22 spin-polarized electrons on Haldane's sphere at 2l = 42 with V₁ repulsion

N = 22 spin-polarized electrons share the 43 orbitals of one Landau level on a sphere, a finite shell with l = 21. That is the value 2l = 2 N − 2 of the composite-fermion liquid ν = 1/2 state. With n_m the number of pairs of angular momentum 2l − m (m odd), and Haldane's pseudopotentials V_m as coefficients,
H = n₁.
Bound the ground-state energy E.

Bounds are rounded outwards (lower ones down, upper ones up), and the certificate's constant down. Gaps come from the printed numbers.

The 21 numbers n_m ≥ 0 sum to 231. Spread evenly over the pair states they give 21.23, the mean energy of all 1.1×10¹² states. The occupations 1000111111000000011111111000000001111110001 of the L_z orbitals give E ≤ 14.04. An unrestricted determinant (0.9 s) gives E ≤ 12.99. Gaps to the best upper bound are given as shares of the 8.24 gained below that mean.

Minimizing ⟨H⟩ over mean n_m, under conditions that every state obeys, bounds E from below. The rank-k density multipole has the square G_k = 22 + 2 Σ R_k(m) n_m ≥ 0, where the 6j symbol in R_k(m) = 43(−1)^m{21 21 42−m; 21 21 k} makes it a polynomial in x = (42 − m)(43 − m)/924 − 1: R₁ = x, R₂ = (924 x² + x − 308)/615. The 21 holes form h_m = n_m − (1/43) w_m ≥ 0 pairs in a channel of w_m states, so n₁ ≥ 83/43, n₃ ≥ 79/43, n₅ ≥ 75/43 and so on.
The G_k with k ≤ 6 leave the bound at the trivial 0.
With G₁, …, G₈ alone, the minimum 0.80 has n₁ ≈ 0.809, n₃ ≈ 57.12, n₉ ≈ 19.14, n₁₁ ≈ 59.58, n₂₁ ≈ 62.81, n₂₃ ≈ 1.08, n₃₁ ≈ 0.991 and n₃₃ ≈ 29.48, where R₇ ≈ −0.450, 0.143, −0.297, −0.175, −0.215, −0.327, 0.404, 0.367 and G₁ = G₂ = G₃ = G₄ = G₅ = G₆ = G₇ = 0. Dually, with rounded multipliers, every V_m ≥ 0.1555 + 0.4492 R₁ + 0.6585 R₂ + 0.7240 R₃ + 0.6330 R₄ + 0.4427 R₅ + 0.2213 R₆ + 0.0641 R₇, and Σ R_k n_m ≥ −11, so E ≥ 231·0.1555 − 11·3.1928 ≥ 0.79.
With G₁, …, G₁₀ alone, the minimum 0.81 has n₁ ≈ 0.813, n₃ ≈ 57.11, n₉ ≈ 19.24, n₁₁ ≈ 59.43, n₁₉ ≈ 0.0624, n₂₁ ≈ 63.50, n₃₁ ≈ 3.11, n₃₃ ≈ 27.42 and n₄₁ ≈ 0.313, where R₁₀ ≈ −0.320, 0.190, 0.213, −0.137, 0.125, −0.167, 0.079, −0.271, 0.881 and G₁ = G₂ = G₃ = G₄ = G₅ = G₆ = G₇ = G₁₀ = 0. Dually, again with rounded multipliers, every V_m ≥ 0.1558 + 0.4485 R₁ + 0.6590 R₂ + 0.7259 R₃ + 0.6370 R₄ + 0.4393 R₅ + 0.2216 R₆ + 0.0641 R₇ + 0.0044 R₁₀, so E ≥ 231·0.1558 − 11·3.1998 ≥ 0.79.
Each row gives the bound, and the multipole that its minimum violates most, both from unrounded n_m.
conditions | E ≥ | gap | worst multipole | time
G_k, k ≤ 6 | 0.00 | 158% | G₁₅ = −74 | 5 ms
G_k, k ≤ 8 | 0.80 | 148% | G₂₇ = −48 | 8 ms
G_k, k ≤ 10 | 0.81 | 148% | G₂₇ = −46 | 9 ms
G_k, k ≤ 12 | 0.88 | 147% | G₂₇ = −34 | 10 ms
G_k, k ≤ 16 | 2.20 | 131% | G₁₇ = −45 | 50 ms
G_k, k ≤ 20 | 3.09 | 120% | G₂₈ = −21 | 0.1 s
G_k, k ≤ 28 | 3.13 | 120% | G₃₂ = −4.6 | 0.2 s
G_k, k ≤ 42 | 3.14 | 120% | all ≥ 0 | 0.3 s
all G_k, holes | 3.16 | 119% | all ≥ 0 | 0.5 s

A rounded certificate for the full linear program subtracts
0.2246 G₁ + 0.2877 G₂ + 0.2675 G₃ + 0.19 G₄ + 0.0986 G₅ + 0.0301 G₆ + 0.0073 G₁₂ + 0.037 G₁₃ + 0.0788 G₁₄ + 0.1124 G₁₅ + 0.1168 G₁₆ + 0.097 G₁₇ + 0.0581 G₁₈ + 0.0163 G₁₉ + 0.0029 G₂₈ + 0.0022 G₃₂ + 0.0097 h₁₉ + 0.0066 h₃₁ + 0.0054 h₃₃ + 0.0018 h₃₅
from H, leaving the constant −35.78346 and pair energies ≥ 0.16847. So E ≥ 231·0.16847 − 35.78346 ≥ 3.13. The best trial state's excess of 9.86 over that sits, by unrounded values, in G₄ (14%), G₃ (14%), G₅ (10%), G₁₅ (10%), G₁₆ (9%) and G₂ (8%), with the other 35% in smaller terms. The unrounded certificate, which isn't printed, proves the stronger 3.16.

For cubic O, O†O + OO† has no three-body part, so it constrains the n_m too. Its positivity for O = a†a†a† (T1: 59 blocks up to 7×7, 0.2 s) gives 6.13 (gap 83%). Adding O = a†a†a (T2: 63 blocks up to 21×21, 0.7 s) gives 8.59 (gap 53%). In all, 8.59 ≤ E ≤ 12.99, with the lower bound from the run with T2, whose own certificate isn't printed.

The mean n_m for m ≤ 19 at each optimum, and the structure factor from all the unrounded n_m (uncertified):
m | x | spread evenly | linear program | + T1, T2 | best trial
1 | 0.86 | 21.23 | 3.16 | 8.59 | 12.98
3 | 0.69 | 20.21 | 46.07 | 32.93 | 26.01
5 | 0.52 | 19.19 | 13.84 | 18.82 | 20.41
7 | 0.36 | 18.16 | 2.93 | 12.14 | 14.33
9 | 0.21 | 17.14 | 21.06 | 15.87 | 15.97
11 | 0.07 | 16.12 | 17.57 | 20.85 | 18.93
13 | −0.06 | 15.09 | 29.37 | 17.90 | 18.35
15 | −0.18 | 14.07 | 11.23 | 14.70 | 14.89
17 | −0.30 | 13.05 | 13.60 | 11.05 | 11.38
19 | −0.40 | 12.02 | 1.09 | 10.30 | 9.92
G_k/22 for k = 1, …, 12, linear program: 0, 0, 0, 0, 0, 0, 0.54, 4.10, 1.10, 1.54, 0.90, 0.
+ T1, T2: 0.0006, 0.03, 0.08, 0.16, 0.27, 0.46, 0.98, 2.00, 1.28, 0.88, 0.65, 0.50.
Best trial: 0.05, 0.13, 0.23, 0.34, 0.44, 0.54, 0.72, 1.63, 0.73, 0.69, 0.62, 0.56.

Adding ⟨H⟩ ≤ 12.99 and extremizing each quantity proves that every ground state has 19.33 ≤ ⟨n₃⟩ ≤ 33.82, 4.34 ≤ ⟨G₈⟩ ≤ 61.54 and G₁ ≤ 21.9. As L(L + 1) = 462 G₁, its angular momentum is L ≤ 100, out of a possible 231.